Two bosons and an impurity in a one-dimensional trap

Two identical bosons A of mass 1 and an atom B of mass 4 move on a continuous line, each in a harmonic trap with ħ = ω = 1. Pairs repel by gδ(x − x′), with g(AA) = 0.5 and g(AB) = 3. E is the lowest level of even parity of the internal motion, without the centre of mass's ½.

Bounds are rounded outwards (lower ones down, upper ones up). Gaps come from the printed numbers.

In mass-scaled coordinates this is a plane oscillator, where a pair of reduced mass μ makes a δ line of strength γ = g√μ: 0.5√(1/2) = 0.35355 for AA and 3√(4/5) = 2.6833 for AB. Each ordering fills a wedge of angle φ, with cos²φ = (1/2) × (4/5)/1² = 2/5 (50.768°) for AAB and cos²φ = (4/5) × (4/5)/4² = 1/25 (78.463°) for ABA. Free levels are 1, 3, 3, 5, 5, 5, 7, 7, …, and hard cores on all three pairs give 1 + 180°/78.463° in ABA, so 1 ≤ E ≤ 3.295.

In the free state with (0, 0) quanta along and across AA, √π V = 0.35355 + 2 × 2.6833 ≈ 5.720, so first order estimates 1 + 5.720/√π = 4.227, beyond even the hard-core value.

Weinstein weakens each line by letting it act on only n Hermite modes. With G their free resolvent, each negative eigenvalue of 1/γ + G(ε) is a level lifted above ε. Take ε = 2.18 and the mode exp(−x²/2), which leaves 1.68 for the motion across. On one line G = Γ(−0.59)/2Γ(−0.09) = 0.1555. Between lines √π G = Σⱼ C(2j, j) 4⁻ʲ cos²ʲφ/(2j + 1 − ε):
AA and AB: −1/1.18 + (1/5)/0.82 + (3/50)/2.82 + (1/50)/4.82 + (7/1000)/6.82 + …, so the whole series gives G = −0.3254
AB and the other AB: −1/1.18 + (1/50)/0.82 + (3/5000)/2.82 + 2.00×10⁻⁵/4.82 + 7.00×10⁻⁷/6.82 + …, so G = −0.4642.
On AA and the normalized sum of the AB modes (whose coupling to AA gains √2), 1/γ + G = [[2.8284 + 0.1555, −0.4602], [−0.4602, 0.3727 + 0.1555 − 0.4642]], with eigenvalues −0.0068 and 3.05. Of one free level under 2.18, none can stay, so E ≥ 2.18. At 2.23, [[3.028, −0.420], [−0.420, 0.128]] lifts zero of one, too few.

Rayleigh–Ritz with polynomials in each wedge's polar coordinates gives upper bounds. Gaps are relative to the shift from 1, about 1.46.
n | trial functions | lower | upper | gap | time
1 | 6 | 2.18 | 2.52 | 23% | 70 ms
2 | 15 | 2.426 | 2.459 | 2.3% | 80 ms
4 | 45 | 2.4521 | 2.4579 | 0.40% | 90 ms
8 | 91 | 2.4563 | 2.4579 | 0.11% | 0.13 s
16 | 191 | 2.45739 | 2.45782 | 0.029% | 0.24 s
32 | 305 | 2.45768 | 2.45782 | 0.0096% | 0.57 s
So 2.45768 ≤ E ≤ 2.45782. Eight modes give 2.288 without AA (whose trial ⟨V⟩ is 0.135) and 1.174 without AB (whose trial ⟨V⟩ is 0.492).

The same methods enclose the other low levels of this symmetry.
level | free | bounds (lower at n = 8) | all cores hard
second | 3 | [3.162106, 3.162110] | 1 + 180°/50.768° ≈ 4.546 in AAB
third | 3 | [4.3103, 4.3145] | 3 + 180°/78.463° ≈ 5.294 in ABA
fourth | 5 | [5.147121, 5.147132] | 3 + 180°/50.768° ≈ 6.546 in AAB
fifth | 5 | [5.965217, 5.965246] | 5 + 180°/78.463° ≈ 7.294 in ABA
sixth | 5 | [6.2021, 6.2098] | 1 + 540°/78.463° ≈ 7.882 in ABA

Scaling all couplings:
g(AA), g(AB) | lower at n = 16 | upper
0.05, 0.3 | 1.2911493 | 1.2911588
0.25, 1.5 | 2.01788 | 2.01814
1, 6 | 2.86516 | 2.86556
5, 30 | 3.242317 | 3.242390